Landau levels with both Rashba and Dresselhaus coupling

An electron in the continuum plane has H = ½π² + 0.4(σ_xπ_y − σ_yπ_x) + 0.8(σ_xπ_x − σ_yπ_y) − 0.25σ_z, with π = p + ½(−y, x) for a field B = 1, Pauli matrices σ and ħ = m = e = 1. With n the Landau index, the parity (−1)ⁿσ_z is conserved. Enclose E, the third Landau level of parity −1.

Bounds, including intermediate ones, are rounded outwards (lower ones down, upper ones up). Relative gaps and percentages come from the printed numbers.

The state (n, σ_z) has energy (n + ½) − 0.25σ_z. The Rashba term joins (n, ↑) to (n + 1, ↓), with the squared element 2·1·0.4²(n + 1) = 0.32(n + 1). The Dresselhaus term joins (n, ↓) to (n + 1, ↑), with 1.28(n + 1). The sector is a chain with energies aᵢ and bonds bᵢ from i to i + 1:
i | n, spin | aᵢ | bᵢ²
0 | 0, ↓ | 0.75 | 1.28
1 | 1, ↑ | 1.25 | 0.64
2 | 2, ↓ | 2.75 | 3.84
3 | 3, ↑ | 3.25 | 1.28
4 | 4, ↓ | 4.75 | 6.4
5 | 5, ↑ | 5.25 | 1.92
6 | 6, ↓ | 6.75 | 8.96
7 | 7, ↑ | 7.25 | 2.56
8 | 8, ↓ | 8.75 | 11.52
9 | 9, ↑ | 9.25 | 3.2
10 | 10, ↓ | 10.75 | 14.08
11 | 11, ↑ | 11.25 | 3.84
12 | 12, ↓ | 12.75 | 16.64
13 | 13, ↑ | 13.25 | 4.48

Cutting the chain gives upper bounds. For lower bounds, Cauchy–Schwarz trades each bond b of the tail for shifts −w and −b²/w of its two sites. If the tail then stays above ε, there are at most as many levels below ε as negative pivots dᵢ = aᵢ − ε − bᵢ²/dᵢ₊₁.

Keep 6 sites, with w alternating between 0.71 and 2 from b₅ on. Site 6 becomes 6.75 − 2 − 1.92/0.71 ≥ 2.04, and site 7 becomes 7.25 − 0.71 − 8.96/2 ≥ 2.06. Every two sites these rise by 1.1 and 0.72. At ε = 1.97:
  d₅ = 3.28 − 0.71 ≈ 2.57
  d₄ = 2.78 − 6.4/2.57 ≈ 0.28973
  d₃ = 1.28 − 1.28/0.28973 ≈ −3.138
  d₂ = 0.78 + 3.84/3.138 ≈ 2.0037
  d₁ = −0.72 − 0.64/2.0037 ≈ −1.0394
  d₀ = −1.22 + 1.28/1.0394 ≈ 0.011
With two negative pivots, E ≥ 1.97. The plain cut at ε = 2.09 has
  d₅ = 3.16
  d₄ = 2.66 − 6.4/3.16 ≈ 0.63468
  d₃ = 1.16 − 1.28/0.63468 ≈ −0.8568
  d₂ = 0.66 + 3.84/0.8568 ≈ 5.142
  d₁ = −0.84 − 0.64/5.142 ≈ −0.9645
  d₀ = −1.34 + 1.28/0.9645 ≈ −0.013
With three negative pivots, E ≤ 2.09.

Keep 12 sites, with w alternating between 0.42 and 1.6 from b₁₁ on. Site 12 becomes 12.75 − 1.6 − 3.84/0.42 ≥ 2.0071428, and site 13 becomes 13.25 − 0.42 − 16.64/1.6 ≥ 2.4300000. Every two sites these rise by 0.48 and 0.40. At ε = 1.9827424:
  d₁₁ = 9.2672576 − 0.42 ≈ 8.8472576
  d₁₀ = 8.7672576 − 14.08/8.8472576 ≈ 7.17580399521291
  d₉ = 7.2672576 − 3.2/7.17580399521291 ≈ 6.821314538827375
  d₈ = 6.7672576 − 11.52/6.821314538827375 ≈ 5.078433556712244
  d₇ = 5.2672576 − 2.56/5.078433556712244 ≈ 4.763165152710538
  d₆ = 4.7672576 − 8.96/4.763165152710538 ≈ 2.886155493997818
  d₅ = 3.2672576 − 1.92/2.886155493997818 ≈ 2.602012777261613
  d₄ = 2.7672576 − 6.4/2.602012777261613 ≈ 0.307623252341096
  d₃ = 1.2672576 − 1.28/0.307623252341096 ≈ −2.8936762379295
  d₂ = 0.7672576 + 3.84/2.8936762379295 ≈ 2.094289266386
  d₁ = −0.7327424 − 0.64/2.094289266386 ≈ −1.03833533326
  d₀ = −1.2327424 + 1.28/1.03833533326 ≈ 0.0000000089
With two negative pivots, E ≥ 1.9827424. The plain cut at ε = 1.9827445 has
  d₁₁ = 9.2672555
  d₁₀ = 8.7672555 − 14.08/9.2672555 ≈ 7.24792758
  d₉ = 7.2672555 − 3.2/7.24792758 ≈ 6.82574998
  d₈ = 6.7672555 − 11.52/6.82574998 ≈ 5.07952887
  d₇ = 5.2672555 − 2.56/5.07952887 ≈ 4.763271752
  d₆ = 4.7672555 − 8.96/4.763271752 ≈ 2.886195492
  d₅ = 3.2672555 − 1.92/2.886195492 ≈ 2.602019896
  d₄ = 2.7672555 − 6.4/2.602019896 ≈ 0.30762788
  d₃ = 1.2672555 − 1.28/0.30762788 ≈ −2.8936157
  d₂ = 0.7672555 + 3.84/2.8936157 ≈ 2.0943149
  d₁ = −0.7327445 − 0.64/2.0943149 ≈ −1.03833369
  d₀ = −1.2327445 + 1.28/1.03833369 ≈ −0.00000014
With three negative pivots, E ≤ 1.9827445.

In exact arithmetic, with gaps relative to the cyclotron energy 1:
sites | first w | lower | upper | relative gap | seconds
3 | 2.5 | 0.7 | 3.2 | 2.5 | 0.03
4 | 1.4 | 1.28 | 2.28 | 1.0 | 0.03
5 | 2.7 | 1.90 | 2.22 | 0.32 | 0.03
6 | 0.71 | 1.97 | 2.09 | 0.12 | 0.04
8 | 0.53 | 1.9822 | 1.9909 | 0.0087 | 0.04
10 | 0.45 | 1.98274 | 1.98294 | 2.0e-4 | 0.04
12 | 0.42 | 1.9827424 | 1.9827445 | 2.1e-6 | 0.04
15 | 1.5 | 1.9827424240 | 1.9827424256 | 1.6e-9 | 0.04

The eigenstate's weights on sites 0 to 11 are about 0.2054, 0.2438, 0.0356, 0.0163, 0.2207, 0.2086, 0.0481, 0.0190, 0.0019, 4.7e-4, 2.9e-5 and 5.2e-6 (uncertified). The unrounded weights of all sites give ⟨σ_z⟩ ≈ −0.023. Second-order perturbation theory from site 2 gives 2.75 + 0.64/1.5 − 3.84/0.5 ≈ −4.503, which is below the best lower bound by 649% of 1.

The first three levels of each parity:
parity | level | lower | upper
+1 | 1 | −0.19486 | −0.19485
+1 | 2 | 0.54577 | 0.54578
+1 | 3 | 1.50939 | 1.50940
−1 | 1 | −0.30577 | −0.30576
−1 | 2 | 0.76921 | 0.76922
−1 | 3 | 1.98274 | 1.98275
The ground level has parity −1, and the first gap lies between 0.11090 and 0.11092, against 0.5 without spin–orbit coupling.